Bounds on the magnetization of the infinite-U Hubbard model on a chain with hexagons and five sites per cell at n = 4/5

Spin-½ electrons move on an infinite one-dimensional lattice with sites A, B, C, D and E in each cell, and the operators c are projected so that no site is doubly occupied. Each cell's bonds, with the far end's cell offset in brackets, are of three types:
  α: A–B, B–C
  β: C–E, E–A(1)
  γ: D–E, E–D(1)
Coordination numbers are 2 for A, B, C and D, and 4 for E.

  H = −Σ_bonds t T_ij,

with T_ij = Σ_σ (c†_iσ c_jσ + h.c.) and n_i = n_i↑ + n_i↓. Here t = 1. There are n = 4/5 electrons per site, or 4 per cell. Let m be twice the total Sᶻ per site, and e(m) the lowest energy per site at that m. How large can m be in a ground state, with and without a field term −b m?

Bounds are rounded outwards (lower ones down, upper ones up), and the lines' intercepts down. Percentages come from the printed numbers, and the percentage of saturation is rounded up.

Lower bounds come from Anderson's argument. In a symmetry-averaged state equivalent terms have equal means, so one cell of H − μ Σ n_i − 2bSᶻ has the same mean as any cluster operator h with the same total coefficient for each type of term. That mean is at least the lowest level of h over all particle numbers. The equivalent sites are A ~ C. The coefficients are optimized on the sites A0 B0 C0 D0 E0, and then on B0 C0 D0 E0 A1 B1 C1 D1 E1, there with T_ij and S_i·S_j allowed on further pairs (S_i the spin at i), in 11 s a point. Sites are named by position, so B1 is site B of cell 1. Upper bounds are from matrix-product states of bond dimension up to 56. The gap between the two is given relative to the energy 0.4427 that the lowest trial state gains over uncorrelated sites, filled at random. These have energy 0.

At m = 1/5, with sites numbered from 1 as listed, the coefficients on five sites, at μ = 2.47 and b = 0, round to
  h = −1.73 T_12 − 0.27 T_23 − 2 T_35 − 2 T_45 − 1.18 n_1 − 3.76 n_3 − 2.47 n_2 − 2.47 n_4 − 2.47 n_5.
With 0, 1, 2, … electrons the lowest levels are about 0.00, −5.74, −9.44, −12.490, −12.493, −12.35. The proved minimum gives e ≥ [−12.4932 + 2.47 × 4]/5 ≥ −0.5227.

At m = 2/3, the coefficients on five sites, at μ = 2.5 and b = 0, round to
  h = −1.53 T_12 − 0.47 T_23 − 2 T_35 − 2 T_45 − 1.05 n_1 − 3.95 n_3 − 2.5 n_2 − 2.5 n_4 − 2.5 n_5.
The levels are about 0.00, −5.86, −9.46, −12.50, −12.613, −12.50. The proved minimum gives e ≥ [−12.6132 + 2.5 × 4]/5 ≥ −0.5227.

The table's other lower bounds, including all those on 9 sites, come from separate certificates that are not shown. Unless stated otherwise, what follows uses the better lower bound in each row. Full polarization is m = 4/5. Each certificate holds at every m, as a line of slope b below e(m).
m | lower bound, 5 sites | lower bound, 9 sites | upper bound | gap | the better bound's line
0 | −0.5227 | −0.4556 | −0.4427 | 2.9% | −0.4556
1/5 | −0.5227 | −0.4556 | −0.4423 | 3.0% | −0.4558 + 0.001m
2/5 | −0.5227 | −0.4548 | −0.4416 | 3.0% | −0.4596 + 0.012m
8/15 | −0.5227 | −0.4521 | −0.4367 | 3.5% | −0.4681 + 0.03m
3/5 | −0.5227 | −0.4497 | −0.4341 | 3.5% | −0.4749 + 0.042m
2/3 | −0.5227 | −0.4463 | −0.4309 | 3.5% | −0.4817 + 0.053m
4/5 | −0.5227 | −0.4354 | −0.4235 | 2.7% | –
At full polarization any large enough b will do, so no line is listed.

Without a field, no line may lie above a trial energy at the ground state's m. Here the state with m = 0 reaches −0.4427, so m ≤ (−0.4427 + 0.4817)/0.053 ≤ 0.74. That is 93% of saturation at most. By convexity and spin reversal e(0) is the minimum, so full polarization costs at least −0.4354 + 0.4427 = 0.0073 and at most −0.4235 + 0.4556 = 0.0321 per site. To beat the state with m = 2/5, saturation needs b ≥ (−0.4354 + 0.4416)/0.4 ≥ 0.015.

In a field, m minimizes e − bm. A line a + sm and a trial value Φ of e − bm then require a + (s − b)m ≤ Φ.
  At b = 0.04 the state with m = 3/5 reaches −0.4581, so m ≥ (−0.4581 + 0.4556)/(0 − 0.04) ≥ 0.06.
  At b = 0.02 the table's lines give no useful limit on m.

Convexity also brackets the field that holds a given m between chords (lower limits under 0.01 are left out):
  m = 1/5: b ≤ (−0.4309 + 0.4556)/(7/15) ≤ 0.06
  m = 2/5: b ≤ (−0.4235 + 0.4548)/0.4 ≤ 0.08
  m = 8/15: b ≤ (−0.4235 + 0.4521)/(4/15) ≤ 0.11
  m = 3/5: b ≤ (−0.4235 + 0.4497)/0.2 ≤ 0.14
  m = 2/3: b ≤ (−0.4235 + 0.4463)/(2/15) ≤ 0.18